Band minimum with Rashba spin–orbit coupling and a Zeeman term, in a square lattice with plane group p4gm

A spin-½ particle in the infinite plane has H = p² + 0.6 p₁σy − 0.6 p₂σx + 0.1 σz + V, where p₁ and p₂ are the components of −i∇ along ∇x and across it (on the side of ∇y), and

V = −1.5 C₁ + 1.5 C₂
C₁ = cos 2x + cos 2y
C₂ = sin 3x sin 2y − sin 2x sin 3y

Lengths are in units of a/2π and energies of (2πħ/a)²/2m, for a square of side a. Reciprocal vectors G = (h, j) have integer entries, and |G|² = h² + j². Bound its least energy E₁ over all Bloch vectors.

Bounds are rounded outwards (lower ones down, upper ones up), and squared distances are rounded up. Percentages come from the printed numbers.

Term by term V ≥ −(1.5×2 + 1.5×2) = −6, and subdividing the cell proves V ≥ v = −4.17. First bound E₀, the least energy of p² + V, whose eigenfunction is positive and so fully symmetric.

function | t = p² | mean square
f₁ = 1 | 0 | 1
f₂ = cos 2x + cos 2y | 4 | 1
f₃ = sin 2x sin y − sin x sin 2y | 5 | 1/2
f₄ = cos 2x cos 2y | 8 | 1/4
f₅ = sin 3x sin 2y − sin 2x sin 3y | 13 | 1/2
f₆ = cos 4x + cos 4y | 16 | 1
f₇ = sin 4x sin 3y − sin 3x sin 4y | 25 | 1/2
f₈ = sin 5x sin 2y − sin 2x sin 5y | 29 | 1/2

C₁f₁ = f₂
C₂f₁ = f₅
Vf₁ = −1.5 f₂ + 1.5 f₅
C₁f₂ = f₁ + 2 f₄ + (1/2) f₆
C₂f₂ = −(1/2) f₃ − (1/2) f₇ + (1/2) f₈
Vf₂ = −1.5 f₁ − 0.75 f₃ − 3 f₄ − 0.75 f₆ − 0.75 f₇ + 0.75 f₈

Orthogonal to f₁ and f₂, p² + V ≥ t + v ≥ 2 − 4.17 = −2.17. So E = −2.171 is a lower bound if the Schur complement of p² + V − E on f₁ and f₂ is nonnegative. Each other function lowers that by at most the product of its couplings over t + v − E, which leaves [[a, b], [b, c]], with
a = 2.171 − 1.125/11.001 ≥ 2.0687
c = 6.171 − 0.28125/3.001 − 2.25/6.001 − 0.5625/14.001 − 0.28125/23.001 − 0.28125/27.001 ≥ 5.6395
b = −1.5
As a > 0 and ac ≥ b², E₀ ≥ −2.171. From above, f₁ + u f₂ has energy (−3 u + 4 u²)/(1 + u²), and u = 0.33 gives E₀ ≤ −0.499. More functions give −0.6209 ≤ E₀ ≤ −0.6208.

Without V the least energy is min [p² − √(0.36 p² + 0.01)] = −53/450, so E₁ ≥ −4.288. Multiplying the minimizing spinor plane wave by that eigenfunction gives E₁ ≤ E₀ − 53/450 ≤ −0.738. Completing squares, H = (p₁ + 0.3σy)² + (p₂ − 0.3σx)² − 0.18 + 0.1σz + V. A gauge field, even a matrix one, can't bring the kinetic energy below that of the spinor's modulus, so this diamagnetic inequality gives E₁ ≥ E₀ − 0.18 − 0.1 ≥ −0.901. Or give a share s of p² to the spin terms and the rest to V, and add the two parts' least energies. These rows include the best of s = 0.1, 0.2, …, 0.9:

s | spin part ≥ | lattice part ≥ | E₁ ≥
0.1 | −0.903 | −0.684 | −1.587
0.3 | −0.309 | −0.858 | −1.167
0.5 | −0.194 | −1.148 | −1.342

V's symmetries, with the spin turned to match and time reversed for each reflection, leave 1/8 of the zone, a triangle with corners Γ = (0, 0), X = (1/2, 0) and M = (1/2, 1/2). Keep 354 spinor waves, and use H ≥ p² − 0.6 |p| − 4.27 on the rest, with |p| ≥ |G| − max |k|, in a Schur complement at energy 0.5, to get a lower matrix. Cut the domain into cells, and let μ be the lower matrix's least eigenvalue at k, which is at most the lowest band there. For any point c, μ − |k − c|² is concave in k, so its least value at the corners bounds the whole cell. With rounded entries, eight triangles give E₁ ≥ −0.782:

corners | μ there | c | squared distance to c | least difference
Γ, (1/8, 0), (1/8, 1/8) | −0.767, −0.770, −0.772 | (0.07, 0.07) | 0.010, 0.008, 0.007 | −0.779
(1/8, 0), (1/4, 0), (1/8, 1/8) | −0.770, −0.771, −0.772 | (0.19, 0.06) | 0.008, 0.008, 0.009 | −0.781
(1/8, 1/8), (1/4, 0), (1/4, 1/8) | −0.772, −0.771, −0.771 | (0.19, 0.06) | 0.009, 0.008, 0.008 | −0.781
(1/8, 1/8), (1/4, 1/8), (1/4, 1/4) | −0.772, −0.771, −0.764 | (0.18, 0.16) | 0.005, 0.007, 0.013 | −0.778
(1/4, 0), (3/8, 1/8), (1/4, 1/8) | −0.771, −0.756, −0.771 | (0.25, 0.06) | 0.004, 0.020, 0.005 | −0.776
(1/4, 0), X, (3/8, 1/8) | −0.771, −0.729, −0.756 | (0.29, 0.02) | 0.002, 0.045, 0.019 | −0.775
(1/4, 1/8), (3/8, 1/8), (1/4, 1/4) | −0.771, −0.756, −0.764 | (0.25, 0.16) | 0.002, 0.017, 0.009 | −0.773
(1/4, 1/4), X, M | −0.764, −0.729, −0.667 | (0.37, 0.19) | 0.018, 0.053, 0.113 | −0.782

Ritz's value at about (0.156, 0.148), found by the bisection below, gives E₁ ≤ −0.771856. The slack is the distance to the best upper bound, as a share of E₀ − E₁ ≈ 0.151. Now bisect the worst cell repeatedly, each half keeping its parent's bound if that is better. Here the corner values and distances aren't rounded.

method | E₁ ≥ | slack | time
diamagnetic | −0.901 | 86% | –
sharing, s = 0.3 | −1.167 | 262% | –
one triangle | −0.847 | 50% | 0.2 s
eight triangles | −0.7816 | 6.5% | 2.2 s
30 triangles | −0.77280 | 0.63% | 8.7 s
120 triangles | −0.771873 | 0.011% | 35 s

So −0.771873 ≤ E₁ ≤ −0.771856. At Γ the band is at least −0.7665, so the minimum isn't there. The spin terms gain between 1.28 and 1.29 times what they do without V. At other couplings:

spin–orbit terms times | E₀ − E₁ | without V | a near-best k
0.5 | [0.110, 0.111] | 0.100 | (0, 0)
1 | [0.150, 0.152] | 0.118 | (0.16, 0.15)
1.5 | [0.281, 0.282] | 0.215 | (0.33, 0.33)